Proving the ground-state spin of a ligand-bridged pair of ions of spin 1/2 and 1, with an extra electron as the hopping varies

The cluster has four orbitals and six electrons, with model parameters in eV:
- ion A: orbital d₁ at ε = −4; U = 8
- ligand L: orbital p at ε = 0; no interaction
- ion B: orbitals d₁ and d₂ at ε = −10; U = 8, J = 1
Each atom has Σ εᵢnᵢ + U Σ nᵢ↑nᵢ↓, plus Kanamori's (U − 5J/2)nᵢnⱼ − 2J Sᵢ·Sⱼ + J(c†ᵢ↑c†ᵢ↓cⱼ↓cⱼ↑ + h.c.) for each pair of its orbitals. The hopping −t Σσ (c†ᵢσ cⱼσ + h.c.) has t = 1.2 for A(d₁)–L(p) and B(d₁)–L(p).

Let H(λ) be this Hamiltonian with every hopping multiplied by λ. E(S) is the finite model's lowest energy with six electrons and total spin S. Which spin is lowest at each point of 0.8 ≤ λ ≤ 1.6?

Lower bounds are rounded down, intervals where the spin is proved are rounded inwards, and those that contain a crossing outwards. Percentages come from the printed intervals.

Values on a grid prove nothing in between, but each E is a minimum of functions linear in λ, and so is concave. It therefore lies above the chord through any two lower bounds, between their points, and below the straight line ⟨H(λ)⟩ of any one trial state, whose slope is that state's hopping energy per unit λ. The lower bounds below come from verified Cholesky factorizations (the numbers of multiplets are 10 for S = 0 and six for S = 1; 0.04 s in all), and the lines from the lowest state at each point, rounded upwards.

λ | E(0) ≥ | line above E(0) | E(1) ≥ | line above E(1)
0.8 | −15.3637 | −14.5854 − 0.9727λ | −15.4173 | −14.6547 − 0.9531λ
1.1 | −15.7221 | −14.1644 − 1.416λ | −15.7359 | −14.462 − 1.1579λ
1.15 | −15.7947 | −14.084 − 1.4875λ | −15.7945 | −14.4314 − 1.1852λ
1.2 | −15.8708 | −14.0019 − 1.5573λ | −15.8544 | −14.4013 − 1.2107λ
1.6 | −16.5942 | −13.3414 − 2.0329λ | −16.3724 | −14.1861 − 1.3664λ

The lines above E(0) from λ = 1.2 and 1.6 meet at λ ≈ 1.38877, at a height of −16.1646. The rival chord, under E(1), is at −16.0989 there and clears both ends too, so S = 0 on that whole interval. Between λ = 1.1 and 1.15, the chord under E(0) minus the line −14.462 − 1.1579λ above E(1) goes from 0.01359 to −0.001115, which gives S = 1 from 1.1 up to 1.146. Between λ = 1.2 and 1.15, the chord under E(1) minus the line −14.0019 − 1.5573λ above E(0) goes from 0.01626 to −0.001705, which gives S = 0 from 1.2 down to 1.155. The points were chosen one at a time, each near the middle of a long stretch that was still open. Using every interval's chords and the lines from its two ends, they decide this much:

point added | proved | share of the range left open
0.8 and 1.6 | S = 1 on (0.8, 0.891); S = 0 on (1.336, 1.6) | 56%
1.2 | S = 1 on (0.8, 0.969); S = 0 on (1.165, 1.6) | 25%
1.1 | S = 1 on (0.8, 1.141); S = 0 on (1.157, 1.6) | 2.0%
1.15 | S = 1 on (0.8, 1.1488); S = 0 on (1.1497, 1.6) | 0.11%

The triplet and the singlet cross somewhere in 1.1488 ≤ λ ≤ 1.1497. At λ = 1.15 their lines' slopes are −1.1852 and −1.4875, so raising λ favours the singlet.